The mixture A₅B₃ in a two-dimensional trap, with Coulomb forces

Five bosons A of mass 1 and three bosons B of mass 6 move in ℝ², each with p²/2m + ½mx² (ħ = ω = 1). A pair at distance r has V = 0.9/r for AA, V = 0.6/r for AB and V = 0.4/r for BB. E is the ground-state energy.

Bounds, including those on the pairs' levels, are rounded outwards (lower ones down, upper ones up). The gap and its percentage come from the printed numbers.

The total mass is 5 + 18 = 23. Post's identity makes H − 1 a sum of pair terms ½wp² + ½kr² + V, with k = mm′/23 and w = (m + m′)²/(23mm′). Bazley's projection certifies their levels.
pair | number | k | w | √(wk) | first order | level ≥
AA | 10 | 1/23 | 4/23 | 0.08696 | 0.0870 + 1.1280 | 0.5662
AB | 15 | 6/23 | 49/138 | 0.3043 | 0.3043 + 0.9846 | 0.9366
BB | 3 | 36/23 | 4/23 | 0.5217 | 0.5217 + 1.2280 | 1.3773
So E ≥ 1 + 10 × 0.5662 + 15 × 0.9366 + 3 × 1.3773 = 24.8429.

The internal kinetic energy of A₅ and B₃ can be reshared, since any normalized mix of pᵢ − P/N, pⱼ − P′/N′ and two species' relative momentum is conjugate to r, with P and P′ their total momenta. A share s from N bosons of total mass M gives like pairs w = 4s/M, and n unlike pairs √w = Σ√(s(N − 1)²/Mn) + √((M + M′)²/23MM′n). A gives 0.24 (was 5/23) to AA and 0.76 (was 18/23) to AB; B gives 0.23 (was 5/23) to AB and 0.77 (was 18/23) to BB (0.35 s to optimize).
pair | w, rounded down | √(wk) | first order | level ≥
AA | 0.24 × 4/5 ≥ 0.19200 | 0.09137 | 0.0914 + 1.1004 | 0.5699
AB | [√(0.76 × 16/75) + √(0.23 × 2/135) + √(23/1350)]² ≥ 0.34993 | 0.3021 | 0.3021 + 0.9882 | 0.9349
BB | 0.77 × 2/9 ≥ 0.17111 | 0.5175 | 0.5175 + 1.2330 | 1.3740
Now E ≥ 1 + 10 × 0.5699 + 15 × 0.9349 + 3 × 1.3740 = 24.8445.

From above take exp(−½Σar²), with a = −0.038 for AA, 0.16 for AB and 0.71 for BB. A pair has ⟨r²⟩ = R and ⟨1/r⟩ = √(π/R), where R is its resistance in a network of conductances a. Modes within A have stiffness −5 × 0.038 + 3 × 0.16 = 0.29 and within B have stiffness 5 × 0.16 + 3 × 0.71 = 2.93. Energies are rounded up.
pair | R | (1/2)a(1/m + 1/m′) | (1/2)kR | ⟨V⟩ | all such pairs
AA | 2/0.29 ≈ 6.897 | −0.0380 | 0.1500 | 0.6075 | 7.1950
AB | (4/5)/0.29 + (2/3)/2.93 + 1/2.400 ≈ 3.4028 | 0.0934 | 0.4439 | 0.5766 | 16.7085
BB | 2/2.93 ≈ 0.6826 | 0.1184 | 0.5343 | 0.8582 | 4.5327
With the centre of mass, E ≤ 29.4362.

So 24.8445 ≤ E ≤ 29.4362. The gap 4.5917 is 27% of the trial state's Σ|⟨V⟩| = 17.3, and resharing gained little. Gaussians of the unrounded widths overshoot the reshared levels by totals of 2.0152 for AA, 2.0553 for AB and 0.4315 for BB, leaving 0.0897 for the trial state's extra kinetic energy and rounding.

Scaling every V gives:
V for AB | A's share to AB | Post | reshared | upper
0.12/r | 0.79 | 12.793 | 12.793 | 13.386
2.4/r | 0.78 | 52.310 | 52.311 | 69.446